Barta's bound for the XXZ model on an elongated square pyramid

For 9 spins 1/2, H = Σ (−SᵢˣSⱼˣ − SᵢʸSⱼʸ + SᵢᶻSⱼᶻ) over 16 bonds: 1–2, 1–4, 1–5, 1–9, 2–3, 2–6, 2–9, 3–4, 3–7, 3–9, 4–8, 4–9, 5–6, 5–8, 6–7, 7–8. Bound the lowest energy E with total Sᶻ = 1/2, and the step from E to the lowest energy with Sᶻ = 3/2.

Bounds are rounded outwards (lower ones down, upper ones up) unless marked “about”. Errors and the step's range come from the printed bounds.

Every exchange element is −1/2, though the graph has odd loops, so E ≥ min Hψ/ψ for any ψ > 0 on the 126 configurations with 4 spins down. If a counts antiparallel bonds, ψ = 1 has Hψ/ψ = 4 − a. As a is at most 14 and averages 16×2×4×5/(9×8) = 80/9, −10 ≤ E ≤ −4.888.

Take ψ = tᵃ with t = 1.25. Exchanging an antiparallel bond's spins adds −½t^(the change in a) to the diagonal energy. The worst configuration at each a:
a | configurations | down spins of the worst | Hψ/ψ
14 | 2 | {2,4,5,7} | −3 − ½(2t⁻² + 2t⁻³ + 8t⁻⁴ + 2t⁻⁵) ≥ −6.119
12 | 4 | {2,5,7,9} | −2 − ½(t² + 6t⁻² + 3t⁻³ + 2t⁻⁴) ≥ −5.879
11 | 8 | {2,3,4,5} | −1.5 − ½(t³ + 1 + 2t⁻¹ + 6t⁻² + t⁻³) ≥ −5.953
10 | 34 | {1,5,7,9} | −1 − ½(2t² + 5 + t⁻¹ + 2t⁻²) ≥ −6.103
9 | 32 | {2,3,5,9} | −0.5 − ½(t³ + 2t² + t + 3 + t⁻² + t⁻³) ≥ −5.741
8 | 17 | {2,3,5,6} | −½(5t² + t + 1 + t⁻¹) ≥ −5.432
7 | 20 | {1,2,5,9} | 0.5 − ½(t⁴ + 4t² + t + 1) ≥ −4.971
6 | 8 | {1,2,5,6} | 1 − ½(4t⁴ + 2t²) ≥ −5.446
4 | 1 | {5,6,7,8} | 2 − ½(4t⁵) ≥ −4.104
So E ≥ −6.119. Raising t worsens the row a = 10, and lowering it a = 14. Numerically, those values of a hold 38% and 17% of the true state's weight.

For comparison, H is half the sum of the stars of 3 and 4 bonds around every site, with the minima −(3 + 2)/4 and −(4 + 2)/4, so E ≥ ½(−4×1.25 − 5×1.5) = −6.25.

The eigenvector certifies −5.71497 ≤ E ≤ −5.71496. Barta's and Rayleigh's bounds, each optimized, with parameters counted after symmetry and errors relative to that upper end:
  tᵃ (1 parameter): −6.105 (6.8%) and −5.667 (0.84%)
  a factor per bond and site (6 parameters): −5.977 (4.6%) and −5.682 (0.58%)
  + pairs at distance 2 (8 parameters): −5.915 (3.5%) and −5.700 (0.26%)
  + all pairs (8 parameters): −5.915 (3.5%) and −5.700 (0.26%)
Rayleigh's best t is about 1.309, and at its unrounded value Barta's bound is about −6.6.

With 3 spins down, such functions give [−4.657, −4.5647]. So by them alone the step lies between −4.657 + 5.7 = 1.043 and −4.5647 + 5.915 = 1.3503. That sector's eigenvector certifies [−4.56663, −4.56662], and the two eigenvectors narrow the difference to [1.14833, 1.14835].